Freezing one spin at a time: a lower bound for a 10-site piece of the triangular lattice in the attractive Hubbard model

The sites, with one orbital each, lie on a triangular grid:

   1   2   3
 4       5   6   7
   8   9      10

The 13 nearest-neighbour bonds are 1–2–3, 5–6–7, 8–9, 1–4, 2–5, 3–5, 3–6, 4–8, 5–9, 6–10 and 7–10. The Hamiltonian is H = −t Σ hᵢⱼ + U Σ nᵢ↑nᵢ↓, where hᵢⱼ = Σσ (c†ᵢσ cⱼσ + h.c.) hops along a bond. Here t = 1 and U = −2, so energies are in units of t.

We bound E₀, the lowest energy of this finite lattice model with eight electrons, from below using only 10×10 matrices.

Bounds are rounded outwards (lower ones down, upper ones up), unless marked “about”. Gaps and percentages come from the printed numbers.

The one-electron levels are −2.991, −1.851, −1.338, −1, 0.252, 0.798, 1, 1.365, 1.573 and 2.191, so eight free electrons close a shell below a gap of 1.252. Minimizing the one-body part and the interaction separately gives about −22.36. From above, the best determinant found gives −17.643 and a Lanczos vector of spin 0 over 44,100 determinants gives E₀ ≤ −18.198, a correlation energy of 0.555.

Every multiplet has a state with four electrons of each spin. Write H = H↑ + H↓, where H↑ has the up spins' one-body terms and half of the interaction. The down electrons don't move in H↑ (a Falicov–Kimball model), so its minimum is found by freezing them on four sites, lowering those by 1, and filling the lowest four levels. H↓ has the same minimum. There are 210 patterns, in 154 symmetry classes, and all were bounded in interval arithmetic in <0.01 s. These are the lowest eight and the highest two. A bond is cut if just one of its ends holds a frozen electron.

frozen on | equivalent patterns | bonds cut | moving electrons there | energy ≥
{1, 5, 7, 8} | 2 | 10 | 2.39 | −9.2232
{2, 4, 6, 9} | 1 | 11 | 2.39 | −9.2060
{1, 5, 6, 8} | 1 | 10 | 2.33 | −9.1948
{2, 4, 7, 9} | 2 | 9 | 2.33 | −9.1761
{1, 7, 8, 9} | 2 | 6 | 2.20 | −9.1668
{1, 2, 7, 8} | 2 | 7 | 2.27 | −9.1667
{1, 2, 6, 8} | 1 | 9 | 2.27 | −9.1632
{1, 5, 7, 9} | 2 | 8 | 2.27 | −9.1601
{5, 6, 7, 10} | 1 | 4 | 1.63 | −8.7260
{3, 6, 7, 10} | 1 | 3 | 1.59 | −8.6514

With {1, 5, 7, 8} frozen, the filled levels are −3.382, −2.355, −1.868 and −1.618, and the next is 0.000. Before rounding, the filled levels add up to the table's first energy, so E₀ ≥ 2×(−9.2232) = −18.4464. That closes 94% of the distance from −22.36 to the upper bound and leaves 45% of the correlation energy.

Nothing yet makes the frozen and the moving electrons share one density, as the two spins do at Sᶻ = 0 in any multiplet. Adding Σ wᵢ(nᵢ↑ − nᵢ↓) to H↑ and subtracting it from H↓ leaves H unchanged, and keeps the halves mirror images. A moving electron now pays wᵢ and a frozen one −wᵢ. The table gives mean densities per spin and site for the pattern above, each rounded on its own, and tuned values of w, with w₁ = 0.

equivalent sites | frozen | moving | trial state | w
1 | 1 | 0.68 | 0.51 | 0
2 | 0 | 0.29 | 0.38 | 0.17
3 | 0 | 0.22 | 0.28 | 0.26
4 | 0 | 0.29 | 0.44 | 0.01
5 | 1 | 0.52 | 0.39 | 0.16
6 | 0 | 0.29 | 0.35 | 0.19
7, 10 | 1/2 | 0.39 | 0.35 | 0.22
8 | 1 | 0.66 | 0.47 | −0.01
9 | 0 | 0.28 | 0.48 | 0.02

lowest patterns now | bonds cut | filled levels' sum ≥ | Σw over the pattern | energy ≥
{2, 4, 6, 9} | 11 | −8.7874 | 0.39 | −9.1774
{1, 5, 7, 8} | 10 | −8.8073 | 0.37 | −9.1773
{2, 5, 6, 7} | 7 | −8.4336 | 0.74 | −9.1736
{3, 4, 7, 9} | 9 | −8.6631 | 0.51 | −9.1731
{2, 5, 7, 10} | 7 | −8.4026 | 0.77 | −9.1726
{2, 3, 7, 9} | 8 | −8.5023 | 0.67 | −9.1723

So E₀ ≥ 2×(−9.1774) = −18.3548, and the gap shrinks by 37%, to 28% of the correlation energy. For other U and electron numbers N the same steps give:

U | N | a lowest pattern at w = 0 | bonds cut | E₀ ≥ | with tuned w | E₀ ≤ (determinant)
−4 | 8 | {2, 4, 6, 9} | 11 | −23.828 | −23.714 | −21.663
0.5 | 8 | {3, 6, 7, 10} | 3 | −13.691 | −13.593 | −13.542
2 | 8 | {3, 5, 7, 10} | 7 | −11.937 | −11.726 | −11.101
4 | 8 | {1, 3, 7, 10} | 7 | −10.352 | −10.087 | −8.268
8 | 8 | {1, 3, 7, 10} | 7 | −8.758 | −8.382 | −5.692
16 | 8 | {1, 3, 7, 10} | 7 | −7.596 | −7.158 | −4.335
−2 | 2 | {5} | 4 | −6.600 | −6.470 | −6.359
−2 | 4 | {2, 6} | 7 | −11.145 | −10.992 | −10.651
−2 | 6 | {2, 6, 8} | 9 | −15.095 | −14.921 | −14.312
−2 | 10 | {1, 3, 4, 7, 9} | 9 | −20.086 | −19.908 | −19.117
−2 | 12 | {1, 2, 6, 7, 8, 9} | 9 | −20.771 | −20.641 | −19.801
−2 | 14 | {1, 2, 4, 7, 8, 9, 10} | 5 | −21.420 | −21.183 | −20.568